Delsarte–Yudin bounds for 200 particles on the sphere S¹⁵ with the Gaussian core exp(−1.2r²)

N = 200 classical particles lie on the unit sphere in ℝ¹⁶, and r is the chord between two. The energy E sums exp(−1.2r²) over all 19900 pairs, and E₀ is its minimum.

Bounds are rounded outwards (lower ones down, upper ones up). Gaps come from the printed bounds.

With t = x·y = 1 − r²/2, a pair has f(t) = exp(2.4t − 2.4). The zonal polynomials of S¹⁵ are P₁ = t, P₂ = (16t² − 1)/15, P₃ = (6t³ − t)/5, P₄ = (120t⁴ − 36t² + 1)/85, P₅ = (88t⁵ − 40t³ + 3t)/51, … By the addition theorem, each structure factor S_k = 1 + (1/100) Σ_pairs P_k(t) is a sum of squares. For h = Σ c_k P_k,
E = 20000 c₀ − 100 h(1) + Σ_pairs (f − h) + 100 Σ_(k≥1) c_k S_k,
so E₀ ≥ 20000 c₀ − 100 h(1) if h ≤ f and c₁, c₂, … ≥ 0.

Where should h touch f? The uniform moments are ⟨t^j⟩ = 0, 1/16, 0, 1/96, 0, … If S₁ to S_m vanished, a particle's 199 partners would have Σ t^j = 200⟨t^j⟩ − 1 = −1, 23/2, −1, 13/12, −1, … up to j = m. Rule m, the Gauss or Radau quadrature for these sums, puts w partners at each root t of a polynomial. As f's derivatives are nonnegative, its Hermite interpolant there is an h ≤ f. Each has c_k ≥ 0, and proves E₀ ≥ 100 Σ w f. The last column is the rule's own 1 + Σ w P_(m+1)(t), which no real configuration can make negative. All entries are calculated from the unrounded t and w.
m | polynomial | t (w) | f(t) | lower bound | S_(m+1)
1 | 199t + 1 | −0.005 (199) | 0.08963 | 1783 | −12
2 | (t + 1)(132t − 7) | −1 (10.97), 0.053 (188.03) | 0.008230, 0.1030 | 1946 | −12
3 | 122t² + 10t − 7 | −0.284 (84.78), 0.202 (114.22) | 0.04589, 0.1473 | 2071.78 | −0.48
4 | (t + 1)(126t² + 6t − 7) | −1 (0.44), −0.261 (90.48), 0.213 (108.08) | 0.008230, 0.04852, 0.1513 | 2074.49 | 0.86
At m = 5, 36t³ + 90t² + 4t − 5 has a root outside (−1, 1). Rule 4 has S₆ = 2.1, S₇ = 0.43, S₈ = 1.2, S₉ = 0.61, S₁₀ = 1.5, and nothing negative up to k = 18, so by duality those degrees add nothing.

For an explicit h of degree 4, round the nodes to −1, −0.3, −0.3, 0.2, 0.2 (doubled where h is tangent). Calculated unrounded and shown to 6 decimals, f's divided differences are
order 0: 0.00823, 0.044157, 0.044157, 0.146607, 0.146607
order 1: 0.051325, 0.105977, 0.2049, 0.351857
order 2: 0.078075, 0.197845, 0.293914
order 3: 0.099808, 0.192139
order 4: 0.076942
h = 0.00823 + 0.051325(t + 1) + 0.078075(t + 1)(t + 0.3) + 0.099808(t + 1)(t + 0.3)² + 0.076942(t + 1)(t + 0.3)²(t − 0.2)
= 0.090575 + 0.217997t + 0.266237t² + 0.207527t³ + 0.076942t⁴
= 0.108016 + 0.252584 P₁ + 0.271237 P₂ + 0.172939 P₃ + 0.054501 P₄.
Here f − h = (t + 1)(t + 0.3)²(t − 0.2)² f⁽⁵⁾(ξ)/120 ≥ 0, h(1) = 0.85928 and E₀ ≥ 2074.3.

The best of 36 numerical descents has, numerically, 200 inequivalent sites, with t from −0.606 to 0.416. Its verified energy gives 2074.49 ≤ E₀ ≤ 2076.59. Random positions average 2157.52, so the correlation energy (the amount that the upper bound saves) is 80.93. Relative to the correlation energy, the gap is 363% at degree 1, 161% at 2, 5.9% at 3 and 2.6% at 4.

Of the remaining gap of 2.10, Σ (f − h) supplies 72.3% (all shares are uncertified, and from unrounded values). Here the trial's pairs are assigned to the relaxed optimum's nearest shell in t:
r | partners, relaxed | partners, trial | share of gap
1.255 | 108 | 111.81 | 42.1%
1.588 | 90.5 | 87.19 | 30.2%
2.000 | 0.44 | 0 | 0%
The S_k supply 27.7%. Forbidding P_k at degree 4 adds the last column to the relative gap. A 0 means zero within the solvers' tolerance.
k | c_k | relaxed S_k | trial S_k | share of gap | loss
1 | 0.253 | 0 | 3.0×10⁻⁸ | under 0.1% | 1700%
2 | 0.272 | 0 | 1.8×10⁻⁵ | under 0.1% | 359%
3 | 0.176 | 0 | 0.0017 | 1.4% | 158%
4 | 0.0573 | 0 | 0.096 | 26.3% | 3.4%

No slack term can exceed the gap, so a ground state has S₁ ≤ 2.10/(100c₁) ≤ 0.084, or |Σx| ≤ 4.1.